Band bottom of a rhombohedral array of quantum dots with space group R3̄m

A particle in the infinite continuum has H = −∇²/(4π²) + V. The cell is spanned by two unit vectors 120° apart and a perpendicular one of length 2, with extra translations (2/3, 1/3, 1/3) and (1/3, 2/3, 2/3). With centres in fractional coordinates, V = −8 in balls of radius 0.17 centred at (0, 0, 0.2) and (0, 0, 0.8); and V = 0 elsewhere. Bound its least energy E₀.

Bounds are rounded outwards (lower ones down, upper ones up), and each term in a sum's upper bound is rounded up. Percentage widths come from the printed numbers.

The balls fill f = 6×(4π/3)×0.17³/(2×√3/2) ≈ 0.07129 of the cell. So ⟨V⟩ ≈ −0.5703, its variance is σ² ≈ 4.237, and −8 ≤ E₀ ≤ −0.57. Wave vectors are listed in the reciprocal basis, so exp(2πi G·r) is periodic for integers G = (h, j, l) with j + l − h divisible by 3, and |G|² = (4/3)[h² + hj + j² + 0.1875l²]. The ground state is periodic, and every wave but the constant has kinetic energy t = |G|² ≥ 19/12. Temple's bound fails, since 19/12 − 8 doesn't exceed ⟨V⟩. Capping all those t at 19/12 lowers H to 19/12 + V minus 19/12 times the projector on the constant. So E is a lower bound if 19/12 + V − E is positive, with harmonic mean at least 19/12. At E = −6.56 that mean is 1/(0.07129/(19/12 − 1.44) + 0.92871/(19/12 + 6.56)) ≈ 1.636.

The Fourier coefficients are V(G) = V f F S, where F = 3(sin x − x cos x)/x³ at x = 2π|G| × radius, and S is the mean of exp(−2πi G·r) over the centres. Let w sum |V(G)|² over a set of equivalent G, so that by Parseval the w total σ². Off the constant, H ≥ t − 8, so by the Schur complement any E below −77/12 with Σ w/(t − 8 − E) ≤ ⟨V⟩ − E is a lower bound. Try E = −6.46, with F and w calculated from unrounded values:

G | count | t | x | F | S | w | w/(t − 1.54) ≤
(1, 0, 1) | 6 | 19/12 | 1.34 | 0.831 | 0.309 | 0.1286 | 2.968
(0, 0, 3) | 2 | 2.25 | 1.60 | 0.766 | −0.809 | 0.2497 | 0.352
(0, 1, 2) | 6 | 7/3 | 1.63 | 0.758 | −0.809 | 0.7337 | 0.925
(1, 1, 0) | 6 | 4 | 2.14 | 0.612 | 1 | 0.7310 | 0.298
(1, 0, 4) | 6 | 16/3 | 2.47 | 0.510 | 0.309 | 0.0484 | 0.013
(0, 2, 1) | 6 | 67/12 | 2.52 | 0.492 | 0.309 | 0.0451 | 0.012
(1, 1, 3) | 12 | 6.25 | 2.67 | 0.446 | −0.809 | 0.5090 | 0.109
(2, 0, 2) | 6 | 19/3 | 2.69 | 0.441 | −0.809 | 0.2483 | 0.052

The remaining 1.543, or 36% of σ², has t ≥ 91/12 and adds at most 0.256. The total, 4.985, is under ⟨V⟩ − E ≥ 5.889, so E₀ ≥ −6.46, which beats −6.56.

In real space, cut out a ball of radius 0.296 around each dot, with a free (Neumann) wall, which can only lower the energy. These don't overlap, and H ≥ 0 between them. At E = −3.66 the radial solution sin(qr)/r has q ≈ 13.08955, no node, and u′/u ≈ −15.92 at r = 0.17. The outer solution, with decay rate 12.02 and no slope at the wall, has the lower value −16.00 there. Joined, they make a positive u with Hu ≥ Eu, so E₀ ≥ −3.66, which is better than −6.46.

Now keep all waves below t = Λ, and write [g] for a function's matrix in them. Schur's bound subtracts ([V²] − [V]²)/(Λ − 8 − E) from [V]. Capping the kinetic energy at Λ replaces [V] by [1/(Λ + V − E)]⁻¹ − Λ + E, since a positive g is at least [1/g]⁻¹. Either way, E is a lower bound if t plus that matrix has no eigenvalue below E.

waves | Λ | Ritz (upper) | Schur | capped | width/(⟨V⟩ − E₀) | time
1 | 19/12 | −0.57 | −7.07 | −6.56 | 208% | 6 ms
15 | 4 | −1.30 | −6.77 | −5.01 | 129% | 7 ms
51 | 91/12 | −2.70 | −5.24 | −4.02 | 46% | 12 ms
155 | 16 | −3.37 | −3.74 | −3.63 | 9.0% | 50 ms
391 | 30.25 | −3.42 | −3.55 | −3.53 | 3.8% | 0.3 s
999 | 667/12 | −3.449 | −3.488 | −3.486 | 1.3% | 3.2 s

So −3.486 ≤ E₀ ≤ −3.449. The table's percentages take ⟨V⟩ − E₀ as 2.8787. From 155 waves on, the width falls about as Λ^−1.6. The Ritz state has kinetic energy 2.9, and 79% of its weight in the balls, which fill 7.1%.

Second-order perturbation theory has Σw/t ≈ 0.081 + 0.111 + 0.314 + 0.183 + 0.009 + 0.008 + 0.081 + 0.039, plus at most 0.204. Its energy, in [−1.61, −1.39], is provably too high.

At other strengths:

V scaled by | ⟨V⟩ | capped, one wave | E₀ from 391 waves
−1 | 0.57 | 0.09 | [0.214, 0.222]
0.25 | −0.14 | −0.73 | [−0.231, −0.227]
1 | −0.57 | −6.56 | [−3.53, −3.42]
4 | −2.28 | −30.54 | [−26.02, −25.48]